Two electrons in an elliptic quantum dot

Two electrons in a trap with frequencies 1 and 3 have the relative Hamiltonian H = p² + ¼[x² + 9y²] + λ/r on ℝ², in oscillator units, with λ = 4. E₁ ≤ E₂ ≤ … are its singlet levels that are even in x and even in y.

Bounds, including ρ, are rounded outwards (lower ones down, upper ones up). Gaps come from the printed numbers.

At λ = 0, the levels (i + ½) + 3(j + ½), with i even and j even, begin with 2 at (0, 0), 4 at (2, 0), 6 at (4, 0), 8 at (0, 2), 8 at (6, 0) and 10 at (2, 2). The tangent 4/r ≥ 6/2.05 − 2r²/2.05³ takes 0.9286 off each squared trap frequency, leaving modes 0.2672 and 2.8410. So E₁ ≥ 4.480 from 2.9268 + 0.5 × 0.2672 + 0.5 × 2.8410 and E₂ ≥ 5.015 from 2.9268 + 2.5 × 0.2672 + 0.5 × 2.8410.

Trial functions are rᵏ cos lθ exp(−0.425r²), with θ the angle from the x axis and |l| ≤ k ≤ D, where the two lowest powers of l = 0 enter only as 1 + λr to keep ⟨H²⟩ finite. H sends rᵏ to (l² − k²)rᵏ⁻² + λrᵏ⁻¹ + (1.7k + 1.7)rᵏ + (1.5275 − 2 cos²θ)rᵏ⁺², and between l = 0, 2 and 4, cos²θ has diagonal 1/2, 1/2, 1/2 and couplings √(1/8) and 1/4.

Levels rise with λ, and if Eₙ₊₁ ≥ ρ, a state with mean η < ρ and variance σ² proves Eₙ ≥ η − σ²/(ρ − η). So start from E₆ ≥ 10, and raise λ while the Ritz value of E₅ (D = 28) stays under that.
λ | Ritz values just below η | η − σ²/(ρ − η) | from here on
2.3 | 4.30, 5.87, 7.48, 9.14 | 9.9418 − (4.9×10⁻⁷)/(10 − 9.9418) | E₅ ≥ 9.941
3.8 | 5.17, 6.81, 8.39 | 9.8926 − (1.2×10⁻⁶)/(9.941 − 9.8926) | E₄ ≥ 9.892

At λ = 4, take ρ = 9.892. On the lowest three Ritz vectors, each negative eigenvalue μ of H − ρ against (H − ρ)² gives one of Lehmann's lower bounds ρ + 1/μ, from E₃ down. E₁'s gap is relative to its Coulomb shift 3.28.
D | functions | E₃ | E₂ | E₁ | σ² for E₁ | gap | time
4 | 8 | [7.19, 10.31] | [5.24, 7.65] | ≤ 5.400 | 0.70 | – | 8 ms
6 | 15 | [7.34, 9.21] | [5.34, 7.14] | [3.88, 5.30] | 0.20 | 43% | 10 ms
8 | 24 | [7.56, 8.75] | [6.52, 6.98] | [5.264, 5.280] | 0.043 | 0.49% | 10 ms
12 | 48 | [8.35, 8.52] | [6.9122, 6.9220] | [5.27641, 5.27664] | 0.0010 | 0.0070% | 30 ms
16 | 80 | [8.4940, 8.5011] | [6.92019, 6.92042] | [5.2765882, 5.2765917] | 1.5×10⁻⁵ | 0.00011% | 40 ms
24 | 168 | [8.5006460, 8.5006496] | [6.920390162, 6.920390218] | [5.276591070, 5.276591072] | 2.0×10⁻⁹ | 6.1×10⁻⁸% | 0.11 s
Neither 4 nor 5.015 could have served as Temple's ρ for E₁. E₁'s trial state has weights 0.5123, 0.3997, 0.0757, 0.0108, 0.0013, 0.0001 in l = 0, 2, 4, 6, 8, 10, and under 0.0001 in each other l.